The transverse-field Ising model on a fan of 5 triangles, at Γ = 2

With Pauli matrices on 7 sites, H = C − Γ Σ Xᵢ and C = Σ J ZᵢZⱼ over 11 bonds:
J = −1 on 1–2, 1–7, 2–3, 2–7, 3–4, 3–7, 4–5, 4–7, 5–6, 5–7, 6–7
Bound the lowest energy E₀.

Bounds are rounded outwards (lower ones down, upper ones up), and the values g(b) are rounded down before they are summed. Errors come from the printed bounds.

C is least, −11, in 2 configurations, such as all up. So −11 − 7×2 = −25 ≤ E₀ ≤ −14, the energy with every X = 1. Give each site half of its bonds' energy, of size at most ½Σ|J|. Xᵢ anticommutes with that, so E₀ ≥ −2×√(2² + 1²) − 4×√(2² + 1.5²) − √(2² + 3²) ≥ −18.078.

No off-diagonal element is positive, so E₀ ≥ min Hψ/ψ over configurations, for any ψ > 0 (Barta). Take ψ = r^(C/2) with r = 0.785. If flipping site i raises C by 2bᵢ, then Hψ/ψ = Σ g(bᵢ) with g(b) = −b/2 − 2×0.785ᵇ, which is at least −3.469 at b = 6, −2.76 at 4, −2.468 at 3, −2.233 at 2, −2.07 at 1, −2 at 0, −2.048 at −1, −2.246 at −2, −2.635 at −3, −3.267 at −4, −5.547 at −6. The worst configuration at each value of C:
C | configurations | down spins of the worst | Hψ/ψ
−11 | 2 | {} | g(6) + 4g(3) + 2g(2) ≥ −17.807
−7 | 4 | {1} | g(4) + 3g(3) + g(2) + g(1) + g(−2) ≥ −16.713
−5 | 12 | {2} | g(4) + 2g(3) + g(2) + g(1) + g(0) + g(−3) ≥ −16.634
−3 | 12 | {1,6} | 2g(3) + g(2) + 2g(1) + 2g(−2) ≥ −15.801
−1 | 24 | {1,3} | g(3) + 2g(2) + g(1) + g(−1) + g(−2) + g(−3) ≥ −15.933
1 | 36 | {1…6} | 4g(1) + 2g(0) + g(−6) ≥ −17.827
3 | 28 | {1,2,3,4,6} | 2g(1) + g(0) + 2g(−1) + g(−2) + g(−4) ≥ −15.749
5 | 10 | {1,3,5} | 2g(0) + 2g(−1) + g(−2) + 2g(−3) ≥ −15.612
So Barta's bound is E₀ ≥ −17.827.

The eigenvector certifies −16.22839 ≤ E₀ ≤ −16.22838. It has mean X ≈ 0.76, and weight ≈ 0.31 on the 2 minima of C. Optimized Barta and Rayleigh bounds, with sizes counted after symmetry, and errors from that upper end relative to the 2.22838 that it gains below −14:
  log ψ ∝ C (1 parameter): −17.811 (71%) and −16.114 (5.1%)
  a weight per bond (6 parameters): −17.227 (45%) and −16.121 (4.8%)
  + ZᵢZⱼ at distance 2 (12 parameters): −16.611 (17%) and −16.213 (0.69%)
  + any function of each bᵢ (18 parameters): −16.258 (1.3%) and −16.22824 (<0.01%)
Minimizing ⟨H⟩ subject only to ⟨O†O⟩ ≥ 0 needs no enumeration. It gives −16.500 (12%; 40 moments) with O spanned by 1 and single Paulis, −16.500 (12%; 80 moments) with bond ZZ too and −16.2337 (0.24%; 393 moments, 0.2 s) with all bond strings.

The two simple lower bounds at other fields, each retuned:
Γ | anticommutation ≥ | r | Barta ≥ | E₀ ≤
0.25 | −11.16 | 0.531 | −11.30 | −11.07
1 | −13.21 | 0.686 | −13.34 | −12.25
3 | −23.99 | 0.8424 | −23.51 | −22.23
10 | −70.99 | 0.9496 | −70.63 | −70.29